Zero-range trimers of one atom each of ⁸⁷Rb, ⁴¹K and ²³Na

One atom each of ⁸⁷Rb, ⁴¹K and ²³Na are at rest in the continuum, with orbital angular momentum L = 0. Units are such that ħ²/2m = 23/87, 23/41 and 1. The ⁸⁷Rb–²³Na and ⁴¹K–²³Na pairs alone have zero-range s-wave forces, which act only while the third particle's wave number q is below Λ = 1. The scattering length is a₁ = −30, −100, −1000, ∞, 5000, 200 or 20 for the first, with a₂ = −300. Enclose the trimers' energies E = −B.

Bounds and ranges are rounded outwards (lower ends down, upper ends up), with λ and each entry of Schur's maximum rounded up. Percentage excesses come from the printed bounds.

Counting levels. Below the dimer threshold, the number of levels under −B equals the number of eigenvalues above 1 of the Skorniakov–Ter-Martirosian kernel K(q, q′) on 0 < q < Λ (Birman–Schwinger). With k = ħ²/2m, a pair ij and its spectator l have kinetic energy κp² + νq², where κ = kᵢ + kⱼ and ν = kₗ + kᵢkⱼ/κ, and d(q) is the pair's inverse scattering amplitude. Passing a particle k from a pair κ to a pair κ′ contributes w/(π sin φ) times the Legendre function Q₀(z) = artanh(1/z), where sin φ = k/√(κκ′) and w counts the exchanges:
⁸⁷Rb–²³Na has κ = 110/87 and ν ≈ 0.7701, so d₁(q) = √(0.6091q² + (87/110)B) − 1/a₁;
⁴¹K–²³Na has κ = 64/41 and ν ≈ 0.6237, so d₂(q) = √(0.3996q² + (41/64)B) − 1/a₂;
w = 1 and sin φ ≈ 0.7118 give K₁₂ ≈ 0.4472 Q₀[((64/41)q² + (110/87)q′² + B)/(2qq′)]/√(d₁(q) d₂(q′)).
K is symmetric, and its other blocks vanish. These decimals are rounded, and everything is calculated from the unrounded κ, ν and sin φ.

Scale invariance. At B = 1/a = 0 and without the cut-off, each block multiplies q^(is − 1/2) by 2w sinh(φs)/[s sin 2φ cosh(πs/2)], with q measured in units of √κ. At s = 0 these form the matrix [0, 1.5843; 1.5843, 0], whose top eigenvalue is at most λ = 1.585. It falls to 1 at s₀ ∈ [0.69934, 0.69935], so when every a is infinite there is an Efimov tower, with energy ratios tending to exp(2π/s₀) ≈ 7.98×10³. Since Q₀ is positive and falls as B grows, Schur's test rules out levels below −B if d(q) ≥ λq√(ν/κ) for all q < Λ. Take a₁ = ∞. The worst q is Λ, so B ≤ max of κ(λΛ√(ν/κ) + 1/a)² − νΛ², that is of 1.17 and 0.933.

Sharper tests. A trace of K² or K⁴ below 1 also excludes levels. For two-sided bounds, K is interpolated at n Gauss points on each of about 9 panels (more at shallower depths). Analyticity bounds the error in the Hilbert–Schmidt norm by a δ ∝ 3⁻ⁿ, and no eigenvalue moves by more. For the lowest level:
test | B ≥ | B ≤ | its excess over the best lower bound | time
Schur's test | – | 1.17 | 64797% | <0.01 s
tr K² < 1 | – | 0.0286 | 1486% | 0.07 s
tr K⁴ < 1 | – | 0.00908 | 404% | 0.08 s
n = 7, δ ≈ 0.17 | – | 0.0141 | 682% | 0.1 s
n = 10, δ ≈ 0.0061 | 0.0016 | 0.0020 | 11% | 0.2 s
n = 14, δ ≈ 7.6×10⁻⁵ | 0.001800 | 0.001806 | 0.17% | 0.2 s
n = 19, δ ≈ 3.1×10⁻⁷ | 0.00180285 | 0.00180289 | 0.0022% | 0.3 s
At that level K's largest eigenvalues in size are about 1.000, −1.000, 0.398, −0.398 and 0.152; all but the 1 are slack in the traces. As the depth below threshold shrinks, the three highest eigenvalues rise (uncertified; the trace runs over all, unrounded):
depth | first | second | third | tr K²
0.2 | 0.3654 | 0.0408 | 0.00550 | 0.2704
0.02 | 0.7378 | 0.1898 | 0.0513 | 1.166
0.002 | 0.9913 | 0.3890 | 0.1473 | 2.320
0.0002 | 1.140 | 0.5710 | 0.2658 | 3.437
2×10⁻⁵ | 1.218 | 0.7038 | 0.3767 | 4.359
2×10⁻⁷ | 1.257 | 0.8062 | 0.4981 | 5.279
2×10⁻⁹ | 1.259 | 0.8151 | 0.5170 | 5.457

The spectrum, with n = 19 (14 for the last column) and up to five levels. Depths are measured from the threshold.
a₁ | threshold B | depths of the levels | any other is shallower than
−30 | 0 | [6.216×10⁻⁵, 6.218×10⁻⁵] | 8×10⁻¹⁰
−100 | 0 | [0.001101, 0.001103] | 8×10⁻¹⁰
−1000 | 0 | [0.001726, 0.001727] | 8×10⁻¹⁰
∞ | 0 | [0.001802, 0.001803] | 8×10⁻¹⁰
5000 | 5.057×10⁻⁸ | [0.001818, 0.001819] | 8×10⁻¹⁰
200 | 3.161×10⁻⁵ | [0.002177, 0.002178] | 3×10⁻⁹
20 | 0.003161 | [0.004410, 0.004411] | 3×10⁻⁷
At a₁ = −30, −100 and −1000 the trimer is Borromean, as no pair binds.